The band edge of a layered potential

(a) A particle on the line has H = −d²/dx² + V (ħ²/2m = 1). V is periodic, and each period has layers of widths w = (1, 1, 1/2) and heights h = (0, 2, 3). Enclose the bottom E₀ of the spectrum.
(b) As in (a), with h = (0, 6, 3).

Bounds are rounded outwards (lower ones down, upper ones up), the free gap is rounded down, and the rank-one test's sum is rounded up. Percentages come from the rounded numbers as printed.

(a) The bottom belongs to a periodic function, and H ≥ V + W′ − W² for any W. The mean of V is μ = (2 + 3/2)/(5/2) = 7/5, an upper bound. With W′ = μ − V, W passes the interfaces at 0, 7/5, 4/5, 0 plus a constant, so centring it gives E₀ ≥ 7/5 − (7/10)² = 91/100 = 0.91.

On one period −d²/dx² ≥ Δ(1 − |1⟩⟨1|), with Δ ≤ 4π²/(Σw)², the free gap, and |1⟩ the normalized constant. By Cauchy–Schwarz, H ≥ E if E < Δ and Σw/(h + Δ − E) ≤ Σw/Δ. Here 16π²/25 > 25/4 = Δ, and E = 7/6 passes the rank-one test: 12/61 + 12/85 + 6/97 ≤ 0.39976 ≤ 2/5. So E₀ ≥ 7/6 > 1.1666.

For an upper bound let g be periodic with mean zero and g″ = V − μ, so that ∫Vg = −∫g′². At depth t in each layer, the first-order correction is
  g = 4t/5 − 7t²/10: ∫g′² = 13/75, ∫g² = 47/1500
  g = 1/10 − 3t/5 + 3t²/10: ∫g′² = 3/25, ∫g² = 9/500
  g = 4t²/5 − 1/5: ∫g′² = 8/75, ∫g² = 4/375
In all ∫g′² = 2/5, ∫g² = 3/50 and ∫(V − μ)g² = −2/125. So 1 + g gives E₀ ≤ 7/5 + (−2/5 − 2/125)/(5/2 + 3/50) = 99/80 = 1.2375.

So 1.1666 ≤ E₀ ≤ 1.2375, a gap of 43% of the depth below V's mean (0.163). Numerically (uncertified) E₀ ≈ 1.23691. On the same scale the lower bounds 0.9100 and 1.1666 miss it by 201% and 43%, and the upper bounds 1.4000 and 1.2375 by 100% and 0.36%.

(b) The mean of V is μ = (6 + 3/2)/(5/2) = 3, an upper bound. With W′ = μ − V, W passes the interfaces at 0, 3, 0, 0 plus a constant, so centring it gives E₀ ≥ 3 − (3/2)² = 3/4 = 0.75.

Here 16π²/25 > 25/4 = Δ, and E = 31/16 passes the rank-one test: 16/69 + 16/165 + 8/117 ≤ 0.3973 ≤ 2/5. So E₀ ≥ 31/16 > 1.937.

At depth t in each layer, the first-order correction is
  g = 3/10 + 6t/5 − 3t²/2: ∫g′² = 21/25, ∫g² = 9/50
  g = 3t²/2 − 9t/5: ∫g′² = 21/25, ∫g² = 9/50
  g = 6t/5 − 3/10: ∫g′² = 18/25, ∫g² = 3/200
In all ∫g′² = 12/5, ∫g² = 3/8 and ∫(V − μ)g² = 0. So 1 + (4/5)g gives E₀ ≤ 3 + (−288/125)/(5/2 + 6/25) = 1479/685 < 2.160.

So 1.937 ≤ E₀ ≤ 2.160, a gap of 26% of the depth below V's mean (0.859). Numerically (uncertified) E₀ ≈ 2.1407. On the same scale the lower bounds 0.750 and 1.937 miss it by 162% and 24%, and the upper bounds 3.000 and 2.160 by 100% and 2.2%.